The ground-state spin of Fe₇ as a strip of 5 edge-sharing triangles

All 7 sites are Fe³⁺ (s = 5/2). H = Σ J Sᵢ·Sⱼ over 11 bonds (model values, cm⁻¹):
J = 50 on 1–2, 2–3, 3–4, 4–5, 5–6, 6–7
J = 30 on 1–3, 2–4, 3–5, 4–6, 5–7
Without diagonalizing, which total spin from 1/2 to 35/2 has the least energy E(S)? M is the total Sᶻ.

Bounds are rounded outwards (lower ones down, upper ones up). Differences and the percentage come from the printed bounds.

Lieb–Mattis fails on the loop 1–2–3–1, with its 3 antiferromagnetic bonds. A best collinear state turns 2, 3, 6 down and frustrates 2–3, 4–5, 5–7, for an energy −2812.5 + 2×812.5 = −1187.5 and |M| = 5/2.

S(A) sums the spins on the sites A, and a ⊗ b → c gives the sizes of two spins and of their sum. In a coupled state Sᵢ acts as gᵢS(A) (projection theorem), with g = 1 at first. Joining A to B adds the energy K times the product S(A)·S(B), where K = Σ J gᵢgⱼ over the bonds between them:
  Align S(1,4) to 5: g = 1/2.
  Align S(2,5) to 5: g = 1/2.
  S(1,4) with S(2,5), 5 ⊗ 5 → 4: product (20 − 30 − 30)/2 = −20, K = 2×50×(1/2)×(1/2) + 30×(1/2)×(1/2) = 32.5, energy −650; g scales by 1/2 and 1/2.
  S(1,2,4,5) with S₃, 4 ⊗ 5/2 → 3/2: product (3.75 − 20 − 8.75)/2 = −12.5, K = 2×30×(1/4) + 2×50×(1/4) = 40, energy −500; g scales by (20 − 12.5)/3.75 = 2 and −1.
  S(1…5) with S₇, 3/2 ⊗ 5/2 → 4: product (20 − 3.75 − 8.75)/2 = 3.75, K = 30×(1/2) = 15, energy 56.25; g scales by (3.75 + 3.75)/20 = 3/8 and 5/8.
  S(1…5,7) with S₆, 4 ⊗ 5/2 → 3/2: product (3.75 − 20 − 8.75)/2 = −12.5, K = 30×(3/16) + 50×(3/16) + 50×(5/8) = 46.25, energy −578.125.
So min E ≤ −650 − 500 + 56.25 − 578.125 = −1671.875, with S = 3/2. A matrix-product state certifies E(3/2) ≤ −1786.3. Any sector with a lower bound above that is out.

Split H − 152M into solvable pieces, whose minima add up to a lower bound. M′ is a piece's own M:
  13 S₁·S₂ − 26M′ is least at 5/2 ⊗ 5/2 → 1: 13×(−7.75) − 26×1 = −126.75; likewise S₆·S₇
  7 S₂·S(1,4) − 24M′ is least at 5/2 ⊗ 5 → 5/2: 7×(−15) − 24×(5/2) = −165; likewise S₆·S(4,7)
  3 S₄·S(2,6) is least at 5/2 ⊗ 5 → 5/2: 3×(−15) = −45
  15 S(1,2,3)² − 75M′ is least at spin 3/2: 15×3.75 − 75×(3/2) = −56.25; likewise S(5,6,7)²
  10 S(2,3,4)² − 27M′ is least at spin 1/2: 10×0.75 − 27×(1/2) = −6; likewise S(4,5,6)²
  15 S(3,4,5)² − 50M′ is least at spin 3/2: 15×3.75 − 50×(3/2) = −18.75
Bonds in several pieces get their full J: 30 + 13 + 7 = 50 on 1–2; 30 + 20 = 50 on 2–3, 3–4; 20 + 7 + 3 = 30 on 2–4 (and bonds equivalent by symmetry). The pieces' fields total 75 + 26 + 24 = 125 on 1, 7; 75 + 27 + 26 + 24 = 152 on 2, 6; 75 + 50 + 27 = 152 on 3, 5; 50 + 2×27 + 2×24 = 152 on 4. The field missing on single spins costs at most 2×27×(5/2) = 135. Subtract the squares' s(s+1) terms, 1706.25. The sum is −2×126.75 − 2×165 − 45 − 2×56.25 − 2×6 − 18.75 − 135 − 1706.25 = −2613, so at M = S, E(S) ≥ −2613 + 152S. That reaches −1786.3 at S ≈ 5.44, and excludes S ≥ 11/2.

A moment bound minimizes ⟨H⟩ requiring only ⟨O†O⟩ ≥ 0 for spin polynomials O of a given degree (at degree 3, scalars and vectors on connected sites), and that S² acts as S(S+1) in the moments used. Optimality adds two facts about a sector's lowest state: ⟨[H, Sᵢ·Sⱼ×Sₖ]⟩ = 0, and ⟨[O, [H, O]]⟩ ≥ 0 for O = Σ c Sᵢ·Sⱼ. Certified bounds on E(S) (costs are for S = 3/2), with a dash where one wasn't run:
S | multiplets | degree 1 (12 moments, <0.1 s) ≥ | degree 2 (135, <0.1 s) ≥ | + optimality (135, 0.1 s) ≥ | + degree 3 (622, 0.6 s) ≥ | trial ≤
1/2 | 1050 | −2051.2 | −1797.9 | −1795.5 | −1783.3 | −1781.7
3/2 | 1974 | −2063.7 | −1803.6 | −1801.0 | −1788.1 | −1786.3
5/2 | 2666 | −2036.9 | −1771.6 | −1769.0 | −1756.1 | −1754.2
7/2 | 3060 | −1973.5 | −1702.2 | – | – | –
9/2 | 3150 | −1874.8 | −1596.6 | – | – | –
The spins not listed are already excluded.

Degree 1 removes none; degree 2 removes S = 5/2, 7/2 and 9/2; optimality removes none; degree 3 removes S = 1/2. E(3/2) is enclosed to 1.8 cm⁻¹ (0.10% of 1786.3). So the ground state has S = 3/2, and not the collinear 5/2. The lowest level of another spin lies between −1783.3 + 1786.3 = 3 and −1781.7 + 1788.1 = 6.4 cm⁻¹ higher.

Uncertified mean ⟨Sᶻᵢ⟩ at M = S = 3/2 in the last relaxation (trial state in brackets): 1.65 (1.65) on {1,7}, −1.00 (−1.00) on {2,6}, −0.66 (−0.66) on {3,5}, 1.53 (1.53) on {4}. Over all sites they add up to M, apart from rounding.